Exactly solvable pieces for the mixed-spin (2, 1/2) Heisenberg model on the bond-decorated CdSO₄ net, J = (1, −3/4)

Spins 2 (A sites) and 1/2 (B and C sites) sit on the infinite CdSO₄ net with an extra site on every bond. Its 3D cell has six sites (A1, A2, B1, B2, C1, C2), and B1(−1,0,0) is B1 shifted by (−1,0,0) cells. Each cell's eight bonds form two symmetry classes:
class 1, J₁ = 1: A1–B1, A1–B1(−1,0,0), A2–B2, A2–B2(0,1,0) (making chains)
class 2, J₂ = −3/4: A1–C1, A1–C2, A2–C1, A2–C2(0,0,−1) (making chains)
H = Σ J Sᵢ·Sⱼ counts each bond once, with ħ = 1. Bound the ground-state energy per site, e.

Decimal bounds are rounded outwards (lower ones down, upper ones up). Gaps and percentages come from the printed numbers.

Let cₖ be the mean of ⟨S·S⟩ over class k. The classes have 2/3 and 2/3 bonds per site, so e = (2/3)c₁ − (1/2)c₂. An operator inequality on a small piece, averaged over its symmetry copies, constrains c₁ and c₂ in any state. Minimizing e under such constraints gives a lower bound. A piece's sites are numbered as listed, and a sum of spins shares its letter with its quantum number.

Single bonds allow −3/2 ≤ c₁, c₂ ≤ 1 for spins 1/2 and 2, so e ≥ −3/2, with the optimum c = (−3/2, 1).

Stars.
(a) On the two-arm star {B1, A1, A1(1,0,0)}, K = S₂+S₃ and T = S₁+K give S₁·K = (1/2)T(T+1) − (1/2)K(K+1) − 3/8, with minimum −5/2 at (K, T) = (4, 7/2) (next −2 at (3, 5/2), then −3/2 at (2, 3/2)). Its two bonds of class 1 give 2c₁ ≥ −5/2, which the last optimum's −3 violates.
By c₂ ≤ 1 and (a), e = (1/2)(−c₂) + (1/3)(2c₁) ≥ −1/2 − 5/6 = −4/3, now at c = (−5/4, 1).

Trial states give upper bounds.
Put B1 and B2 down and A1, A2, C1 and C2 up in every cell. Then 4 of 4 and 0 of 4 bonds are antiparallel, so c = (−1, 1) and e ≤ −7/6 < −1.1666.
On each antiparallel bond, with i up and j down, now apply exp(−2iθ SˣᵢSʸⱼ), and write s = sin θ, u = cos θ. These gates commute, and a partner of spin S shortens a site's mean spin by u^(2S). Summing 2S over a site's partners gives m = 2 (A1, A2), 8 (B1, B2) and 0 (C1, C2). With g = uᵐ⁻¹, a gated bond's ⟨S·S⟩ is multiplied by gᵢgⱼ + s(gᵢ + gⱼ), and any other's by u^(2S) for each partner that its ends don't share:
  c₁ = −u⁸ − su − su⁷
  c₂ = u²
At s = 0.19, c ≈ (−1.2168, 0.9639) and e ≤ −1.2931.

Each row keeps the pieces above it, except in the last column. Gaps run from the exact fractions above to the −1.2931 of the gated state, relative to its magnitude.
pieces added | inequalities kept for these pieces (the strongest for each left side) | e ≥ | gap | e ≥ from these and single bonds
single bonds | 4 | −1.5000 | 16% | −1.5000
stars | 5 | −1.3334 | 3.1% | −1.3334
Of the inequalities kept in all rows together, four aren't printed above, as no bound in the table needs them.

So −1.3334 ≤ e ≤ −1.2931. The gated state leaves slack 0.0361 in c₂ ≤ 1 and 0.0664 in (a). Multiplied by 1/2 and 1/3, that is 45% and 55% of the gap of 0.0403. With e ≤ −1.2931, the inequalities above force −1.250 ≤ c₁ ≤ −1.189; c₂ ≥ 0.919. Separable pairs have c₁ ≥ −1, so there are entangled bonds in class 1.